Moment hierarchy for the compass–Γ model on the square lattice, Γ = −0.3

Spins 1/2 with Pauli matrices σ = (X, Y, Z) sit on the infinite square lattice. Its 2D cell has one site (A), and A(1,0) is A shifted by (1,0) cells. Each cell's two bonds are equivalent, with K = 1: x-bond A–A(1,0); y-bond A–A(0,1).
H = Σ K σᵞᵢσᵞⱼ + Γ Σ (σᵅᵢσᵝⱼ + σᵝᵢσᵅⱼ) counts each bond once, with Γ = −0.3. Here γ is the bond's own axis, and α and β are the other two. Bound the ground-state energy per site, e.

Bounds and proved ranges are rounded outwards (lower ends down, upper ends up). Gaps and percentages come from the printed numbers.

Let k be the mean of ⟨σᵞσᵞ⟩ over the bonds and g that of ⟨σᵅσᵝ + σᵝσᵅ⟩ over the bonds. Then e = 2k − 0.6 g. A symmetry that permutes the bonds' axes permutes X, Y and Z with them, by a rotation that includes time reversal if the permutation is odd. Squares give a first bound. Products are symmetrized, so that anticommuting strings cancel, and a string outside H is bounded by ±1.
Call A site 0 and A(1,0), A(−1,0), A(0,1), A(0,−1) sites 1 to 4, with T₁ = X₀X₁+X₀X₂+Y₀Y₃+Y₀Y₄ and T₂ = X₀Z₃+X₀Z₄+Y₀Z₁+Y₀Z₂+Z₀Y₁+Z₀Y₂+Z₀X₃+Z₀X₄. For V = 3.39 + T₁ − 0.24 T₂,
  0 ≤ V² = 11.4921 + 6.78 T₁ − 1.6272 T₂ + T₁² − 0.48 T₁T₂ + 0.0576 T₂².
On average T₁ = 4k, T₂ = 4g, T₁² ≤ 8, T₁T₂ ≥ −8 + 4g and T₂² ≤ 24 + 8k, so 27.5808 k − 8.4288 g ≥ −24.7145.
Multiplying by 0.07118 gives e ≥ −1.75918 + R, with the remainder R = 0.0368 k − 0.00004 g (rounded away from zero). Since k ≥ −1 and g ≤ 2, R ≥ −0.03688. So e ≥ −1.7961.

Any state bounds e from above. These repeat a unit along the given cell vectors, perhaps with commuting or disjoint gates on top, so that interval arithmetic can evaluate them on the infinite lattice.
optimized unit | repeated by | e ≤
two unentangled spins | (1,1) (1,−1) | −1.1557
two spins with 4 commuting gates exp(−iθSᶻSᶻ), one a bond, in local axes | (1,1) (1,−1) | −1.2056
one 16-site cluster | (4,0) (0,4) | −1.2008
one 16-site cluster joined by three 4-site gates | (4,0) (0,4) | −1.2151

The matrix ⟨P†Q⟩ over any list of operators is positive semidefinite in every state. A ground state averaged over symmetries keeps its energy, so entries can be equated under translations and 8 point operations, and many vanish or coincide by spin symmetries and time reversal. Optimizing over the remaining entries, or moments, is a semidefinite program, whose dual certificate is verified in interval arithmetic. The list is centred on A, with 1 included, and reach is the sum of an operator's sites' distances from the centre, in bonds. For example, with A, A(1,0), A(0,1), A(−1,0) as sites 0 to 3, the matrix's real part includes
P \ Q | X₀ | X₁ | X₃ | iZ₀Z₁ | iZ₀Z₃
X₀ | 1 | k | k | (1/2)g | (1/2)g
X₁ | k | 1 | ⟨X₁X₃⟩ | (1/2)g | 0
X₃ | k | ⟨X₁X₃⟩ | 1 | 0 | (1/2)g
iZ₀Z₁ | (1/2)g | (1/2)g | 0 | 1 | ⟨Z₁Z₃⟩
iZ₀Z₃ | (1/2)g | 0 | (1/2)g | ⟨Z₁Z₃⟩ | 1

rung | operators added (how many) | moments | e ≥ | relative gap to −1.2151 | uncertified k, g | seconds
1 | X, Y, Z to reach 1 (15); H's own bond strings to reach 1 (12) | 16 | −1.4768 | 22% | −0.68, 0.20 | <0.1
2 | X, Y, Z to reach 3 (75); H's own bond strings to reach 3 (48) | 146 | −1.4768 | 22% | −0.68, 0.20 | 0.1
3 | other Pauli strings on bonds to reach 1 (24) | 225 | −1.3127 | 8.0% | −0.59, 0.22 | 0.3
4 | products of spins two steps apart to reach 2 (126) | 838 | −1.2827 | 5.6% | −0.59, 0.19 | 2
5 | X, Y, Z to reach 6 (255); H's own bond strings to reach 5 (108) | 1648 | −1.2599 | 3.7% | −0.56, 0.23 | 15
Three-spin products live on connected triples.

Starting from rung 4's −1.2827, each group of operators is either dropped or extended by one shell, and the extensions' gains were used to choose rung 5:
operators | e ≥ if dropped | next reach (how many) | moments | e ≥ if extended
X, Y, Z | −1.3180 | 4 (123) | 890 | −1.2674
H's own bond strings | −1.2840 | 5 (108) | 1456 | −1.2827
other Pauli strings on bonds | −1.3009 | 3 (96) | 1593 | −1.2708
products of spins two steps apart | −1.3127 | not run | – | –
three-spin products | absent | 2 (162) | 1414 | −1.2762
Dropping X, Y, Z costs most, 0.0353 or 52% of that rung's gap. Of the extensions that were run, that of X, Y, Z gains most, 0.0153 or 23% of that rung's gap.

Rung 5 raises the −1.7961 worked out above to −1.2599, with a separate certificate that isn't printed. So −1.2599 ≤ e ≤ −1.2151, which is 0.0594 to 0.1042 below the unentangled state's −1.1557. Diagonalizing 16 sites with periods (4,0) (0,4) gives an uncertified −1.2387. Minimizing and maximizing a mean under rung 4 and e ≤ −1.2151 bounds it too.
symmetry-averaged mean | rung 5, uncertified | best trial state | proved range
k | −0.560 | −0.498 | −0.618 to −0.461
g | 0.231 | 0.366 | −0.032 to 0.488

At other values of Γ, rung 4 and a state with commuting gates, its repeating unit and angles chosen afresh for each row, give these bounds, beside the rung's uncertified means:
Γ | e ≥ | e ≤ | relative gap | k | g
−0.9 | −1.8688 | −1.8682 | 0.032% | −0.35 | 0.65
−0.7 | −1.6222 | −1.6169 | 0.33% | −0.40 | 0.58
−0.5 | −1.4111 | −1.3902 | 1.5% | −0.48 | 0.45
−0.1 | −1.2404 | −1.1270 | 10% | −0.62 | 0.04
0.1 | −1.2404 | −1.1270 | 10% | −0.62 | −0.04
0.5 | −1.4111 | −1.3902 | 1.5% | −0.48 | −0.45